Casimir bounds for Mn₆ as a strip of 4 edge-sharing triangles

Sites 1, 2, 5, 6 are Mn³⁺ (s = 2); sites 3, 4 are Mn²⁺ (s = 5/2). H = Σ J Sᵢ·Sⱼ over 9 bonds (model values, cm⁻¹):
J = 12 on 1–2, 5–6
J = 10 on 1–3, 2–3, 2–4, 3–5, 4–5, 4–6
J = 2 on 3–4
Bound E₀, the lowest of its 22,500 energies, by splitting H into solvable pieces.

Bounds are rounded outwards (lower ones down, upper ones up). Gaps, the slack and its shares come from the printed numbers.

If H is a sum of pieces, E₀ is at least the sum of their lowest eigenvalues. S(A) sums the spins on the sites A, so S(A)² = Σ s(s+1) + 2Σ Sᵢ·Sⱼ. Two such spins of sizes a and b, coupled to c (written a ⊗ b → c), have S(A)·S(B) = [c(c+1) − a(a+1) − b(b+1)]/2. Images are under (1 6)(2 5)(3 4).

Minimizing each bond, E₀ ≥ −2×12×2×(2 + 1) − 6×10×2×(5/2 + 1) − 2×(5/2)×(5/2 + 1) = −581.5. That would need S₃·S(1,2,4,5) = −3×7 − 8.75 = −29.75, below its minimum −23.75.

A star is a site with some of its neighbours. A linear program shares the couplings among stars:
  S₃·S(1,2,4,5) ≥ −(5/2)×(17/2 + 1) = −23.75; likewise S₄·S(2,3,5,6)
  6 S₂·S(1,3,4) ≥ −6×2×(7 + 1) = −96; likewise S₅·S(3,4,6)
  3 S₃·S(1,2,5) ≥ −3×(5/2)×(6 + 1) = −52.5; likewise S₄·S(2,5,6)
  6 S₁·S(2,3) ≥ −6×2×(9/2 + 1) = −66; likewise S₆·S(4,5)
Pairs in several pieces get their full J: 2×6 = 12 on 1–2; 6 + 3 + 1 = 10 on 1–3, 2–3, 2–4; 2×1 = 2 on 3–4 (and pairs equivalent by symmetry). So E₀ ≥ −2×23.75 − 2×96 − 2×52.5 − 2×66 = −476.5. No weights do better: ⟨Sᵢ·Sⱼ⟩ = −4.75 on 1–2, 5–6; −6.25 on 1–3, 2–4, 3–4, 3–5, 4–6; −5 on 2–3, 4–5 obeys all such inequalities at this energy. But it makes S(1,2,3)² = 20.75 + 2×(−4.75 − 6.25 − 5) = −11.25, below its minimum 0.75.

Adding triangles:
  4.5 S(1,2,3)² ≥ 4.5×(1/2)×(3/2) = 3.375; likewise S(4,5,6)²
  3 S₂·S(1,4) ≥ −3×2×(9/2 + 1) = −33; likewise S₅·S(3,6)
  0.5 S(2,3,4)² ≥ 0; likewise S(3,4,5)²
  S₃·S(1,5) ≥ −(5/2)×(4 + 1) = −12.5; likewise S₄·S(2,6)
  5 S₂·S₄ ≥ −5×2×(5/2 + 1) = −35; likewise S₃·S₅
Pairs in several pieces get their full J: 9 + 3 = 12 on 1–2; 9 + 1 = 10 on 1–3, 2–3; 5 + 3 + 2×1 = 10 on 2–4; 2×1 = 2 on 3–4 (and pairs equivalent by symmetry). Subtract the squares' s(s+1) terms, 19×6 + 11×8.75 = 210.25. So E₀ ≥ 2×3.375 − 2×33 − 2×12.5 − 2×35 − 210.25 = −364.5. Bicliques such as S(1,4)·S(2,3) gain nothing.

S(A)², S(B)² and S(A)·S(B) commute, so mixed pieces are solvable too, bonded or not:
  (17/10) S₂·S(1,3,4,5) + (7/20) S(1,3,4,5)² is least at 2 ⊗ 4 → 2: (17/10)×(−10) + (7/20)×20 = −10 [2 images]
  (69/20) S(1,3)·S(2,5) + (133/40) S(1,3)² + (29/40) S(2,5)² is least at 5/2 ⊗ 4 → 3/2: (69/20)×(−25/2) + (133/40)×(35/4) + (29/40)×20 = 15/32 [2 images]
  (77/20) S₂·S(1,3,4) + (31/40) S(1,3,4)² is least at 2 ⊗ 4 → 2: (77/20)×(−10) + (31/40)×20 = −23 [2 images]
  −(3/10) S(2,4)·S(3,5) + (3/20) S(2,4)² + (3/20) S(3,5)² is least at 1/2 ⊗ 1/2 → 1: −(3/10)×(1/4) + (3/20)×(3/4) + (3/20)×(3/4) = 3/20
  −(23/20) S₁·S(4,5) + (3/10) S(4,5)² is least at 2 ⊗ 7/2 → 11/2: −(23/20)×7 + (3/10)×(63/4) = −133/40 [2 images]
  −3 S₂·S(5,6) + (3/2) S(5,6)² is least at 2 ⊗ 2 → 4: −3×4 + (3/2)×6 = −3 [2 images]
  −(11/10) S₃·S(4,6) + (11/20) S(4,6)² is least at 5/2 ⊗ 5/2 → 5: −(11/10)×(25/4) + (11/20)×(35/4) = −33/16 [2 images]
Pairs in several pieces get their full J: 77/20 + 69/20 + 3 + 17/10 = 12 on 1–2; 133/20 + 31/20 + 11/10 + 7/10 = 10 on 1–3; 31/20 + 7/10 − 11/10 − 23/20 = 0 on 1–4; 69/20 + 7/10 − 23/20 − 3 = 0 on 1–5; 77/20 + 69/20 + 17/10 + 7/10 + 3/5 − 3/10 = 10 on 2–3; 77/20 + 69/20 + 17/10 + 7/10 + 3/10 = 10 on 2–4; 2×17/10 + 2×29/20 − 3/10 − 2×3 = 0 on 2–5; 2×31/20 + 2×7/10 − 3/10 − 2×11/10 = 2 on 3–4 (and pairs equivalent by symmetry). Subtract the squares' s(s+1) terms, (41/2)×6 + (263/20)×(35/4) = 3809/16. So E₀ ≥ −2×10 + 2×15/32 − 2×23 + 3/20 − 2×133/40 − 2×3 − 2×33/16 − 3809/16 = −1279/4.

Any state's mean energy bounds E₀ from above. A collinear state with 2, 3, 6 down frustrates 2–3, 4–5 and gives −4×50 − 2×48 − 12.5 + 2×50 = −208.5. In a coupled state Sᵢ acts as gᵢS(A) (projection theorem), with g = 1 at first. Joining A to B adds the energy K times the product S(A)·S(B), where K = Σ J gᵢgⱼ over the bonds between them:
  Align S(1,5) to 4: g = 1/2.
  Align S(2,6) to 4: g = 1/2.
  S(1,5) with S₃, 4 ⊗ 5/2 → 3/2: product (3.75 − 20 − 8.75)/2 = −12.5, K = 2×10×(1/2) = 10, energy −125; g scales by (20 − 12.5)/3.75 = 2 and −1.
  S(1,3,5) with S₄, 3/2 ⊗ 5/2 → 4: product (20 − 3.75 − 8.75)/2 = 3.75, K = 2×(−1) + 10 = 8, energy 30; g scales by (3.75 + 3.75)/20 = 3/8 and 5/8.
  S(1,3,4,5) with S(2,6), 4 ⊗ 4 → 0: product (0 − 20 − 20)/2 = −20, K = 2×12×(3/8)×(1/2) + 10×(−3/8)×(1/2) + 2×10×(1/2)×(5/8) = 8.875, energy −177.5.
So E₀ ≤ −125 + 30 − 177.5 = −272.5, with S = 0.

method | certified E₀ | relative gap to −303.87
9 bonds | ≥ −581.50 | 91%
+ 32 stars | ≥ −476.50 | 57%
+ 4 triangles | ≥ −364.50 | 20%
+ 3 bicliques | ≥ −364.50 | 20%
13 pieces as above | ≥ −319.75 | 5.2%
best mixed pieces found (<0.1 s) | ≥ −319.64 | 5.2%
SDP, ⟨O†O⟩ ≥ 0 for O linear in the spins (9 moments, <0.1 s) | ≥ −355.19 | 17%
SDP, O quadratic (75 moments, <0.1 s) | ≥ −309.97 | 2.0%
collinear | ≤ −208.50 | 31%
coupled | ≤ −272.50 | 10%
diagonalization (blocks ≤ 365, 0.1 s) | −303.88 to −303.87 | 0

Uncertified ⟨Sᵢ·Sⱼ⟩, averaged over images, in the ground state (coupled state in brackets): −2.48 (−3.75) on 1–2, −4.75 (−6.25) on 1–3, −1.54 (3.75) on 2–3, −6.01 (−6.25) on 2–4, 0.75 (−3.75) on 3–4. The last split's slack, −303.87 + 319.75 = 15.88, divides among its pieces by how far their means in that state (from unrounded correlations) exceed their minima:
piece | mean | minimum | share with images
3.45 S(1,3)·S(2,5) + 3.325 S(1,3)² + 0.725 S(2,5)² | 2.3 | 15/32 | 23%
1.7 S₂·S(1,3,4,5) + 0.35 S(1,3,4,5)² | −8.45 | −10 | 20%
−3 S₂·S(5,6) + 1.5 S(5,6)² | −1.5 | −3 | 19%
−1.1 S₃·S(4,6) + 0.55 S(4,6)² | −1.02 | −2.0625 | 13%
−1.15 S₁·S(4,5) + 0.3 S(4,5)² | −2.53 | −3.325 | 10%
3.85 S₂·S(1,3,4) + 0.775 S(1,3,4)² | −22.24 | −23 | 10%
−0.3 S(2,4)·S(3,5) + 0.15 S(2,4)² + 0.15 S(3,5)² | 1.05 | 0.15 | 6%
Rounding makes the shares total 101%.

Diagonalization finds S = 0 for the ground state. It puts other total spins, led by 1, above −300.26, so at least 3.61 cm⁻¹ higher.